Cutting a 12-site piece of the triangular lattice into fragments: lower bounds in the attractive Hubbard model

The sites, with one orbital each, lie on a triangular grid:

 1   2
   3   4   5
     6       7   8
       9  10  11  12

The 18 nearest-neighbour bonds are 1–2–3–4–5, 7–8, 9–10–11–12, 1–3, 2–4, 3–6, 4–6, 5–7, 6–9, 7–10, 7–11, 8–11 and 8–12. The Hamiltonian is H = −t Σ hᵢⱼ + U Σ nᵢ↑nᵢ↓, where hᵢⱼ = Σσ (c†ᵢσ cⱼσ + h.c.) hops along a bond. Here t = −1 and U = −6, so energies are in units of |t|.

We bound E₀, the lowest energy of this finite lattice model with 12 electrons, using interacting pieces of at most six sites.

Bounds are rounded outwards (lower ones down, upper ones up, after a tiny safety margin that can shift even round values). Gaps and percentages come from the printed numbers.

From above, the best determinant found gives −40.900 and a Lanczos vector of spin 0 over 853,776 determinants gives E₀ ≤ −42.686, with a hopping energy of −11.9. For a lower bound, put xᵢ = nᵢ − 1 and qᵢ = xᵢ²/2. Since Σxᵢ = 0, the on-site terms equal −6Σqᵢ, and any multiple μΣxᵢ can be subtracted. If H is cut into pieces, E₀ is at least the sum of their lowest eigenvalues, each taken over all electron numbers N and spins S (Anderson's bound).

Start with the stars (a site and its neighbours). A piece that lies inside a larger one is dropped. Each term is shared equally among those of the eight pieces that contain it. Here μ = 0. Like pieces share a row.

piece | how many | N, S | energy ≥
h₁₂ + h₁₃ + (1/2)(h₂₃ + h₂₄) + (1/3)(h₃₄ + h₃₆ + h₄₆) − 6q₁ − 3q₂ − 2q₃ − (3/2)(q₄ + q₆) | 2 | 6, 0 | −9.046
(1/2)(h₂₃ + h₂₄ + h₄₅) + (1/3)(h₃₄ + h₃₆ + h₄₆) − 3q₂ − 2(q₃ + q₅) − (3/2)(q₄ + q₆) | 2 | 6, 0 | −6.216
(1/3)(h₃₄ + h₃₆ + h₄₆) + (1/2)h₆₉ − 2(q₃ + q₉) − (3/2)(q₄ + q₆) | 2 | 4, 0 | −4.355
(1/2)(h₄₅ + h₅₇) − (3/2)(q₄ + q₇) − 2q₅ | 2 | 2, 0 or 4, 0 | −3.182

So E₀ ≥ −2×9.046 − 2×6.216 − 2×4.355 − 2×3.182 = −45.598. The pieces' ground states disagree: ⟨h₄₆⟩ is −1.21 in {1, 2, 3, 4, 6} but −0.52 in {2, 3, 4, 5, 6} (the symmetry-averaged trial state has −0.68), and ⟨q₆⟩ is 0.384 in {3, 4, 6, 9} but 0.449 in {2, 3, 4, 5, 6} (the trial state has 0.425). Moving a little of a term to the piece where it contributes the higher energy raises the sum.

The next table tunes the shares, then adds a free-electron piece that spans the whole graph (its minimum is −Σ|one-electron levels|), and then lets overlapping pieces trade terms Sᵢ·Sⱼ, xᵢxⱼ and longer hops that cancel in the sum. Each entry has its own tuned μ.

pieces | how many | sites in each | equal | tuned | free piece | trades | gap/hopping energy | seconds
bonds | 18 | 2 | −58.350 | −58.250 | −50.322 | −50.322 | 64% | 1.0
stars | 8 | 3–5 | −45.577 | −43.945 | −43.945 | −43.762 | 9.0% | 2.4
connected triples | 28 | 3 | −50.060 | −46.963 | −46.798 | −46.640 | 33% | 3.5
connected sets of four | 40 | 4 | −48.584 | −44.762 | −44.762 | −44.429 | 15% | 12
bonds with all their neighbours | 10 | 5–6 | −44.864 | −43.344 | −43.344 | −43.127 | 3.7% | 26

For the bonds with all their neighbours, the three steps remove 70%, 0% and 10% of the equal shares' gap.

Here is a whole certificate on the bonds with all their neighbours, with the shares from the column “tuned” rounded. Here μ = −0.27. Copies are images under the symmetry (1↔12, 2↔8, 3↔11, 4↔7, 6↔10). A piece's slack is its mean in the symmetry-averaged trial state less its bound.

piece | copies | N, S | energy ≥ | slack
0.73h₁₂ + 0.72h₁₃ + 0.66h₂₃ + 0.65h₂₄ + 0.62h₃₄ + 0.38h₃₆ + 0.29h₄₅ + 0.36h₄₆ − 4.45q₁ − 4.17q₂ − 3.75q₃ − 3.54q₄ + 0.11q₅ − 0.73q₆ + 0.23(x₁ + x₂) + 0.18x₃ + 0.11x₄ + 0.03x₅ + 0.05x₆ | 2 | 6, 0 | −9.946 | 0.081
0.27h₁₂ + 0.28h₁₃ + 0.29h₂₃ + 0.2h₂₄ + 0.18h₃₄ + 0.35h₃₆ + 0.22h₄₆ + 0.16h₆₉ − 1.55q₁ − 1.63q₂ − 1.86q₃ − 0.46q₄ − 2.07q₆ + 0.04q₉ + 0.04(x₁ + x₂) + 0.05x₃ + 0.01x₄ + 0.03x₆ − 0.01x₉ | 2 | 8, 0 | −4.529 | 0.055
0.05h₂₃ + 0.15h₂₄ + 0.17h₃₄ + 0.07h₃₆ + 0.46h₄₅ + 0.21h₄₆ + 0.25h₅₇ − 0.2q₂ − 0.32q₃ − 2.03q₄ − 3.11q₅ − 0.3q₆ + 0.07q₇ + 0.02(x₃ + x₆) + 0.08x₄ + 0.105x₅ + 0.04x₇ | 2 | 6, 0 | −3.550 | 0.095
−0.01(q₄ + q₆) | 2 | tie, 0 to 4 electrons | −0.011 | 0.003
0.03h₃₄ + 0.2h₃₆ + 0.21h₄₆ + 0.54h₆₉ + 0.3h₉,₁₀ − 0.07q₃ − 0.03q₄ − 2.69q₆ − 3.04q₉ − 0.2q₁₀ + 0.02x₃ + 0.03x₄ + 0.12x₆ + 0.145x₉ + 0.05x₁₀ | 2 | 6, 0 | −3.651 | 0.110

So E₀ ≥ −2×9.946 − 2×4.529 − 2×3.550 − 2×0.011 − 2×3.651 = −43.374. The slacks of all copies add up to 0.688, which is this certificate's gap, and 32% of that lies in the piece on {3, 4, 6, 9, 10} and its image. The best entry in the table of all the cuts gives −43.127 ≤ E₀ ≤ −42.686.